Slicing a valley into transverse oscillators

(a) A particle in two dimensions has H = −∇² + V with V = x⁴ + 3x³ + (y − x²/2)² (ħ²/2m = 1). E₀ is its lowest energy. Bound E₀ from below by solving for y at fixed x, and from above by a trial state.
(b) As in (a), with V = 2x⁴ + 3x³ + (y − x²/2)².
(c) As in (a), with V = 4x⁴ + 3x³ + (y − x²/2)².

Bounds are rounded outwards (lower ones down, upper ones up). Gaps and percentages come from the rounded numbers as printed.

(a) At fixed x the y oscillator has energy at least 1. So E₀ is at least the lowest level of a particle on the line, for which now V = x⁴ + 3x³ + 1. For real W(x), integrating ‖ψ′ + Wψ‖² by parts gives H = A†A + U, with A = d/dx + W and U = V + W′ − W². As A†A ≥ 0, E₀ ≥ inf U, and a number lies under U if the difference can be written with no negative term.

With W = ax², U = (1 − a²)x⁴ + 3x³ + 2ax + 1, and inf U is largest near a = −0.0867. For W = −x²/5,
  W′ = −2x/5 and W² = x⁴/25
  U = 24x⁴/25 + 3x³ − 2x/5 + 1
  U + 194/25 = 24x⁴/25 + 3x³ − 2x/5 + 219/25 = (24/25)(x² + 25x/16 − 7/4)² + (97/96)(x + 12/5)² + 7x²/1200 ≥ 0
so E₀ ≥ −194/25 = −7.76.

With W = bx² + a, U = (1 − b²)x⁴ + 3x³ − 2abx² + 2bx + 1 − a², and inf U is largest near a = 2.47 and b = −0.547. For W = 5/2 − x²/2,
  W′ = −x and W² = x⁴/4 − 5x²/2 + 25/4
  U = 3x⁴/4 + 3x³ + 5x²/2 − x − 21/4
  U + 16/3 = 3x⁴/4 + 3x³ + 5x²/2 − x + 1/12 = (3/4)(x² + 2x − 1/3)² ≥ 0
so E₀ ≥ −16/3 > −5.34.

With W = kx² + bx + a, U = (1 − k²)x⁴ + (3 − 2bk)x³ − (2ak + b²)x² + (2k − 2ab)x − a² + b + 1, and inf U is largest near a = 1.75, b = −1.25 and k = −0.964. For W = −11x²/12 − 13x/12 + 23/12,
  W′ = −11x/6 − 13/12 and W² = 121x⁴/144 + 143x³/72 − 337x²/144 − 299x/72 + 529/144
  U = 23x⁴/144 + 73x³/72 + 337x²/144 + 167x/72 − 541/144
  U + 37/8 = (x + 1)²[(23/144)(x + 50/23)² + 403/16560] + (1/80)(x + 8/3)² ≥ 0
so E₀ ≥ −37/8 > −4.63.

Upper bound, in the plane. Under ψ², let x and y − κx²/2 be independent Gaussians with variances α and β, and means x₀ and 0. The Gaussian has ⟨H⟩ = 1/(4α) + 1/(4β) + κ²(x₀² + α)/(4β) + x₀⁴ + 3x₀³ + 6x₀²α + 9x₀α + 3α² + β + (1 − κ)²(x₀⁴/4 + 3x₀²α/2 + 3α²/4), and α = 1/5, β = 1, κ = 4/5 and x₀ = −2 give E₀ ≤ 5/4 + 1/4 + 84/125 − 167/25 + 1 + 523/2500 = −8247/2500 < −3.29.

So −4.63 ≤ E₀ ≤ −3.29, a gap of 30% of the zero-point energy (4.53). Numerically (uncertified) E₀ ≈ −4.013. On the same scale the lower bounds −7.76, −5.34 and −4.63 miss it by 83%, 29% and 14%, and the upper by 16%. The problem on the line has its level near −4.549, so slicing causes 87% of the best lower bound's miss.

(b) At fixed x the y oscillator has energy at least 1. So E₀ is at least the lowest level of a particle on the line, for which now V = 2x⁴ + 3x³ + 1.

With W = ax², U = (2 − a²)x⁴ + 3x³ + 2ax + 1, and inf U is largest near a = −0.553. For W = −x²/2,
  W′ = −x and W² = x⁴/4
  U = 7x⁴/4 + 3x³ − x + 1
  U − 5/8 = 7x⁴/4 + 3x³ − x + 3/8 = (7/4)(x² + 6x/7 − 2/5)² + (4/35)(x + 7/8)² + 3/400 ≥ 0
so E₀ ≥ 5/8 > 0.62.

With W = kx² + bx + a, U = (2 − k²)x⁴ + (3 − 2bk)x³ − (2ak + b²)x² + (2k − 2ab)x − a² + b + 1, and inf U is largest near a = 0.527, b = 0.520 and k = −0.369. For W = −x²/2 + x/2 + 1/2,
  W′ = 1/2 − x and W² = x⁴/4 − x³/2 − x²/4 + x/2 + 1/4
  U = 7x⁴/4 + 7x³/2 + x²/4 − 3x/2 + 5/4
  U − 7/8 = 7x⁴/4 + 7x³/2 + x²/4 − 3x/2 + 3/8 = (7/4)(x² + x − 9/20)² + (3/40)(x + 1/2)² + 3/1600 ≥ 0
so E₀ ≥ 7/8 > 0.87.

Upper bound, in the plane. The Gaussian has ⟨H⟩ = 1/(4α) + 1/(4β) + κ²(x₀² + α)/(4β) + 2x₀⁴ + 3x₀³ + 12x₀²α + 9x₀α + 6α² + β + (1 − κ)²(x₀⁴/4 + 3x₀²α/2 + 3α²/4), and α = 1/3, β = 1/2, κ = 1/2 and x₀ = −1/2 give E₀ ≤ 3/4 + 1/2 + 7/96 − 1/12 + 1/2 + 43/768 = 1379/768 < 1.80.

So 0.87 ≤ E₀ ≤ 1.80, a gap of 34% of the zero-point energy (2.74). Numerically (uncertified) E₀ ≈ 1.673. On the same scale the lower bounds 0.62 and 0.87 miss it by 38% and 29%, and the upper by 4.6%. The problem on the line has its level near 1.580, so slicing causes 12% of the best lower bound's miss.

(c) At fixed x the y oscillator has energy at least 1. So E₀ is at least the lowest level of a particle on the line, for which now V = 4x⁴ + 3x³ + 1.

With W = ax, U = 4x⁴ + 3x³ − a²x² + a + 1, and inf U is largest near a = 0.959. For W = x,
  W′ = 1 and W² = x²
  U = 4x⁴ + 3x³ − x² + 2
  U − 7/5 = 4x⁴ + 3x³ − x² + 3/5 = 4(x² + 3x/8 − 1/4)² + (7/16)(x + 6/7)² + 1/35 ≥ 0
so E₀ ≥ 7/5 = 1.4.

With W = bx + a, U = 4x⁴ + 3x³ − b²x² − 2abx − a² + b + 1, and inf U is largest near a = 0.340 and b = 1.42. For W = 4x/3 + 1/3,
  W′ = 4/3 and W² = 16x²/9 + 8x/9 + 1/9
  U = 4x⁴ + 3x³ − 16x²/9 − 8x/9 + 20/9
  U − 93/50 = 4x⁴ + 3x³ − 16x²/9 − 8x/9 + 163/450 = 4(x² + 3x/8 − 3/10)² + (1/72)(x + 2/5)² + 11x²/240 ≥ 0
so E₀ ≥ 93/50 = 1.86.

Upper bound, in the plane. The Gaussian has ⟨H⟩ = 1/(4α) + 1/(4β) + κ²(x₀² + α)/(4β) + 4x₀⁴ + 3x₀³ + 24x₀²α + 9x₀α + 12α² + β + (1 − κ)²(x₀⁴/4 + 3x₀²α/2 + 3α²/4), and α = 5/24, β = 1/2, κ = 1/4 and x₀ = −5/24 give E₀ ≤ 6/5 + 1/2 + 145/18432 + 27175/82944 + 1/2 + 61825/2359296 < 2.562.

So 1.860 ≤ E₀ ≤ 2.562, a gap of 27% of the zero-point energy (2.63). Numerically (uncertified) E₀ ≈ 2.4939. On the same scale the lower bounds 1.400 and 1.860 miss it by 42% and 24%, and the upper by 2.6%. The problem on the line has its level near 2.4668, so slicing causes 4.3% of the best lower bound's miss.